Temple and Schur bounds for Ni₃Cu as a cubane

Sites 1, 3, 4 are Ni²⁺ (s = 1); site 2 is Cu²⁺ (s = 1/2). H = Σ J Sᵢ·Sⱼ over 6 bonds (model values, cm⁻¹):
J = 60 on 2–3
J = 50 on 1–2
J = 40 on 2–4
J = 4 on 1–3, 3–4
J = 3 on 1–4
Bound E(S), the lowest energy of total spin S, and find the ground state's spin.

Bounds are rounded outwards (lower ones down, upper ones up), and the squared elements w and the terms of Schur's sum are rounded up. Errors and differences come from the printed numbers.

With S(…) summing spins, H is H₀ = 3 S₁·S₄ + 4 S(1,4)·S₃ + 50 S(1,3,4)·S₂ plus V = 10 S₂·S₃ − 10 S₂·S₄. If S(1,4) and S(1,3,4) have spins a and b, H₀ has Kambe's levels ε = −0.5 a(a+1) − 23 b(b+1) + 25 S(S+1) − 28.75. Piece by piece,
  10 S₂·S₃ ≥ −10×(1/2)×(1 + 1) = −10
  −10 S₂·S₄ ≥ −10×(1/2)×1 = −5
So V ≥ −10 − 5 = −15.

By Weyl, a sector's nth level is at least its nth ε − 15; ρ is this bound for n = 2. Its first Kambe state has ⟨H⟩ = η ≥ E, where each bond of V adds J × projection factors × the dot product of the groups it joins. V's squared elements w to other states follow from 6j symbols, and only nonzero ones are listed. Temple gives E ≥ η − Σw/(ρ − η) if η < ρ. The Schur complement gives E ≥ L if L < ρ and Σ w/(ε − 15 − L) ≤ η − L.

S = 5/2, 3 multiplets: (a, b) = (2, 3) at ε = −89, (2, 2) at 49, (1, 2) at 51.
  η = −89 + 10×(1/3)×(−2) − 10×(1/3)×(−2) = −89, and ρ = 34.
  To (2, 2) at 49: w = (2×10 + 10)²×7/72 = 87.5
  To (1, 2) at 51: w = 10²×7/24 < 29.167
  Temple: E ≥ −89 − 116.667/123 ≥ −89.949.
  Schur: L = −89.938 works, as 87.5/123.938 + 29.167/125.938 ≤ 0.706 + 0.2316 = 0.9376 ≤ 0.938.

S = 3/2, 5 multiplets: (a, b) = (2, 2) at ε = −76, (1, 2) at −74, (2, 1) at 16, (1, 1) at 18, …
  η = −76 + 10×(1/6)×(−3/2) − 10×(5/12)×(−3/2) = −72.25, and ρ = −89.
  To (1, 2) at −74: w = 10²×3/64 = 4.6875
  To (2, 1) at 16: w = (2×10 + 10)²×9/64 < 126.6
  To (1, 1) at 18: w = 10²×15/64 < 23.44
  Temple fails, as η ≥ ρ.
  Schur: L = −89.305 works, as 4.6875/0.305 + 126.6/90.305 + 23.44/92.305 ≤ 15.3689 + 1.402 + 0.254 = 17.0249 ≤ 17.055.

S = 1/2, 4 multiplets: (a, b) = (2, 1) at ε = −59, (1, 1) at −57, (0, 1) at −56, (1, 0) at −11.
  η = −59 + 10×(−1/2)×(−1) − 10×(3/4)×(−1) = −46.5, and ρ = −72.
  To (1, 1) at −57: w = 10²×5/48 < 10.42
  To (1, 0) at −11: w = 10²×5/24 < 20.84
  Temple fails, as η ≥ ρ.
  Schur: L = −72.41 works, as 10.42/0.41 + 20.84/46.41 ≤ 25.4147 + 0.4491 = 25.8638 ≤ 25.91.

Diagonalization certifies −89.8379 ≤ E(5/2) ≤ −89.8378. Errors from that upper end, relative to η − E ≈ −89 + 89.8378 = 0.8378, with Schur and Ritz keeping the lowest Kambe states exactly:
  Weyl: ≥ −104 (1690%)
  Temple: ≥ −89.949 (13%)
  1 state: ≥ −89.938 (12%), ≤ −89 (100%)
  2 states: ≥ −89.865 (3.2%), ≤ −89.642 (23%)
Second-order perturbation theory, −89 − 87.5/138 − 29.167/140 ≈ −89.8424, is too low by 0.55% of η − E.

For other spins Weyl gives E(7/2) ≥ 71 from (2, 3). So S = 5/2 is lowest, by between −89.305 + 89.8378 = 0.5328 and −72.25 + 89.8379 = 17.5879 cm⁻¹.